Linear H₄³⁺ along a magnetic field of 2.4e10 T

Nuclei of charges 1, 1, 1 and 1 are fixed on the z axis at −0.3, −0.1, 0.1 and 0.3, at distances r₁, r₂, r₃ and r₄ from the electron. In atomic units the nonrelativistic electron has H = ½(p + A)² − 50000 − 1/r₁ − 1/r₂ − 1/r₃ − 1/r₄, with A = 50000(−y, x, 0), so B = 100000, and the lowest Landau level is at 0. In the 3D continuum, enclose E, the lowest level with L_z = −3.

Bounds, including those on constants and percentages, are rounded outwards (lower ones down, upper ones up), as are the least and greatest depths. Gaps and percentages come from the printed numbers.

A share 0.0022 of p²/2 holds the united charge's level n = 4 at −0.5/0.0022, and lowers the Landau level by 200000(1 − √0.9978) ≈ 220, so E ≥ −448.

The Landau level n costs 100000n. Let Vₙ(z) be the attraction's element between levels 0 and n. A unit charge at the origin has V₀ = √50000·[(15 − 18ζ² + 12ζ⁴ − 8ζ⁶)g + 30ζ − 16ζ³ + 8ζ⁵]/48, with ζ = √50000·|z| and g = √π exp(ζ²) erfc ζ. That peaks at (5/16)√(50000π) ≤ 123.9, where (Vₙ/V₀)² = 1/16, 9/640 and 5/1024 for n = 1, 2, 3, and falls as 1/|z| − 0.00004/|z|³. On n ≥ 1, a computed matrix norm gives 1/r ≤ 0.43n√B, so the attraction uses at most 4·0.43/√100000 ≤ 0.0055 of those levels' cost. Completing the square on them puts E between the lowest levels of the 1D wells V₀ (of all the nuclei) and
  W = V₀ + Y/0.9945,  Y = Σ Vₙχₙ over all n ≥ 1.
Freezing z gives χₙ = Vₙ/(100000n), and Schur's test allows the smoothed χₙ = (100000n + ½p_z²)⁻¹Vₙ. The table's Y is summed from unrounded Vₙ.
z | axial attraction | V₀ | V₁ | V₂ | frozen Y | smoothed Y
0 | 26.7 | 26.6 | 0.0409 | 1.8e-4 | 1.7e-8 | 1.7e-8
0.1 | ∞ | 136 | 31.0 | 15 | 0.011 | 0.0095
0.2 | 25.3 | 25.3 | 0.0403 | 1.8e-4 | 1.6e-8 | 1.6e-8
0.3 | ∞ | 133 | 31.0 | 15 | 0.011 | 0.0095
0.30225 | 454 | 127 | 27.0 | 12 | 0.0082 | 0.0074
0.3045 | 231 | 115 | 19.7 | 7.1 | 0.0042 | 0.0042
0.309 | 120 | 89.4 | 9.13 | 2.1 | 8.6e-4 | 9.7e-4
0.318 | 64.2 | 58.5 | 2.34 | 0.24 | 5.5e-5 | 6.2e-5
0.345 | 30.1 | 29.7 | 0.206 | 0.0045 | 4.2e-7 | 4.4e-7
0.48 | 11.2 | 11.2 | 0.00392 | 5.1e-6 | 1.5e-10 | 1.5e-10

The nodes of u″ = −q²u, q² = 2(depth + ε), count the levels below ε. Take ε = −59.6 with the frozen W's greatest depth in each step, and ε = −30.5 with V₀'s least. Start from u′(0) = 0, by symmetry, and carry q and u′/u unrounded.
z | greatest | q | final u′/u | least | q | final u′/u
0 to 0.06 | 37.7 | 6.62i | 2.50 | 26.5 | 2.83i | 0.475
0.06 to 0.08 | 58.5 | 1.48i | 2.42 | 37.5 | 3.74 | 0.193
0.08 to 0.096 | 122 | 11.2 | 0.388 | 58.3 | 7.46 | −0.699
0.096 to 0.107 | 137 | 12.4 | −1.32 | 103 | 12.0 | −2.32
0.107 to 0.12 | 104 | 9.42 | −2.52 | 58.1 | 7.43 | −3.14
0.12 to 0.15 | 58.3 | 1.61i | −2.65 | 32.5 | 2.00 | −3.59
0.15 to 0.25 | 32.6 | 7.35i | 2.52 | 25.2 | 3.26i | −3.94
0.25 to 0.29 | 85.4 | 7.18 | 0.362 | 30.9 | 0.894 | −4.71
0.29 to 0.3 | 134 | 12.2 | −1.13 | 85.2 | 10.5 | −6.10
0.3 to 0.33 | 134 | 12.2 | −6.02 | 40.2 | 4.40 | −8.19
Beyond 0.33 the depths 40.4 and 0 add a node if u′/u < −6.20 and −7.81. With 0 and 1 nodes in z > 0, −59.6 ≤ E ≤ −30.5.

With fine steps, and χ₁ to χ_N smoothed and used in the trial f(z)(|0⟩ + Σχₙ|n⟩):
N | lower | upper | gap/binding | seconds
0 | −41.2536 | −41.2506 | 0.0073% | 1
1 | −41.2536 | −41.2510 | 0.0063% | 1
3 | −41.2536 | −41.2511 | 0.0061% | 1
Relative gaps use the electron's binding energy at the best upper bound, 41.2511, or about 1120 eV. The adiabatic approximation, which keeps V₀ alone, has its level between −41.2530 and −41.2506. So the fine steps account for a gap of at most 0.0059%, and that approximation misses at most 0.0073% of the binding. The binding energy is overstated 11 times by the shared kinetic energy.

The adiabatic state has ⟨V₀⟩ ≈ 45.9 and √⟨z²⟩ ≈ 0.190 (uncertified), and rms distance from the axis √(8/100000) ≈ 0.00894.

At spacing R the nuclei repel with (13/3)/R:
R | E from | to | total from | to
0.05 | −84.715 | −84.710 | 1.951 | 1.957
0.1 | −61.661 | −61.657 | −18.328 | −18.323
0.15 | −49.082 | −49.078 | −20.194 | −20.189
0.2 | −41.254 | −41.251 | −19.588 | −19.584
0.3 | −32.125 | −32.123 | −17.681 | −17.678
0.4 | −27.073 | −27.070 | −16.240 | −16.236
0.8 | −19.670 | −19.667 | −14.254 | −14.250
So among equal spacings the total has a local minimum between R = 0.1 and 0.2. A lone H with L_z = −3 has its lowest level between −15.801 and −15.799, so at R = 0.15 the ion lies at least 4.38 below that and distant bare nuclei. The loss of a single nucleus isn't tested.